Relaxation rate of a birth–death process with cooperatively repressed production

A count n = 0, 1, 2, … rises by one at rate b(n) = 50/(n² + 9) (cooperatively repressed production) and falls by one at rate d(n) = 0.5n + 3n/(n + 6) (decay + Michaelis–Menten removal). Bound the generator's gap Δ, with no cut-off on n.

Bounds are rounded outwards (lower ones down, upper ones up), and the constant B in Hardy's inequality is rounded up. Percentages come from the printed bounds.

For any observable f, the differences f(n+1) − f(n) decay under a tridiagonal matrix whose row n is −d(n), a(n) = b(n) + d(n+1), −b(n+1). Constants drop out, so its lowest level is Δ. A positive trial vector with successive ratios v(n) gives Chen's Barta-type bound Δ ≥ inf κ(n), κ = a(n) − d(n)/v(n−1) − b(n+1)v(n).
With v = 1, κ = (n⁶ + 15n⁵ + 123n⁴ + 621n³ + 4506n² + 12274n + 11220)/[2(n + 7)(n + 6)(n² + 2n + 10)(n² + 9)], and runs 1.48, 1.98, 1.82, 133/90, 1.19, 0.996, …. Its infimum is the limit n → ∞, so Δ ≥ 1/2.
With v = 11/10, κ = (n⁷ + 32n⁶ + 306n⁵ + 1790n⁴ + 7429n³ + 47178n² + 129704n + 81840)/[22(n + 7)(n + 6)(n² + 2n + 10)(n² + 9)], and runs 62/63, 1.68, 1.70, 149/99, 1.34, 1.24, …. Its least value is at n = 0, so Δ ≥ 62/63.

From π(n+1)/π(n) = b(n)/d(n+1), the equilibrium π runs 0.011, 0.067, 0.190, 0.293, 0.254, 0.132, 0.043, 0.0093, …, with median 3. Hardy's inequality gives Δ ≥ 1/(4B), where B is the largest product of a tail's probability and the resistance Σ1/(πb) between it and the median. From the unrounded π, the largest on each side are 0.2679 × 1.367 for n ≤ 2 and 0.1854 × 3.198 for n ≥ 5. So Δ ≥ 1/(4 × 0.593) ≥ 0.421.

To force κ ≥ x, take p(n) = b(n+1)v(n) from the pivots p(n) = a(n) − x − b(n)d(n)/p(n−1):
n | b | d | a | p at x = 1.45, rounded down | at 1.46, up
0 | 50/9 | 0 | 817/126 | 5.034 | 5.025
1 | 5 | 13/14 | 6.75 | 4.377 | 4.367
2 | 50/13 | 1.75 | 165/26 | 3.358 | 3.345
3 | 25/9 | 2.5 | 269/45 | 2.459 | 2.442
4 | 2 | 3.2 | 129/22 | 1.81 | 1.783
5 | 25/17 | 85/22 | 203/34 | 1.381 | 1.324
6 | 10/9 | 4.5 | 1457/234 | 1.155 | 0.9901
7 | 25/29 | 133/26 | 1335/203 | – | 0.6625
8 | 50/73 | 40/7 | 5099/730 | – | −0.3828
As p(6) ≥ (4/3)b(7), continue with v = 4/3. Then κ(7 + j) − 1.45 ≥ (15j⁷ + 936j⁶ + 24282j⁵ + 340432j⁴ + 2775305j³ + 13087284j² + 33135118j + 34822028)/[120(j + 13)(j + 14)(j² + 14j + 58)(j² + 16j + 73)] ≥ 0, so Δ ≥ 1.45. The pivot −0.3828 shows that a finite block has a level at or below 1.46, so Δ ≤ 1.46.

The same two tests, with x optimized:
pivots kept | tail v | Δ ≥ | Δ ≤ | width over the best upper bound | seconds
2 | 7/6 | 1.35 | 4.46 | 213% | 0.3
3 | 11/9 | 1.424 | 3.20 | 122% | 0.3
5 | 11/9 | 1.4514 | 1.86 | 28% | 0.3
6 | 11/9 | 1.4543 | 1.61 | 11% | 0.3
8 | 6/5 | 1.45786 | 1.4662 | 0.57% | 0.4
9 | 7/6 | 1.45810 | 1.4593 | 0.082% | 0.3
11 | 8/7 | 1.45811 | 1.45813 | 0.0014% | 0.3

So 1.45811 ≤ Δ ≤ 1.45813, a width of 0.0014% of the upper bound. Hardy reaches 29% of that bound, and v = 11/10 reaches 67%. The test function n has ⟨b⟩/Var n ≈ 2.70/1.80, about 1.03 times that bound (uncertified).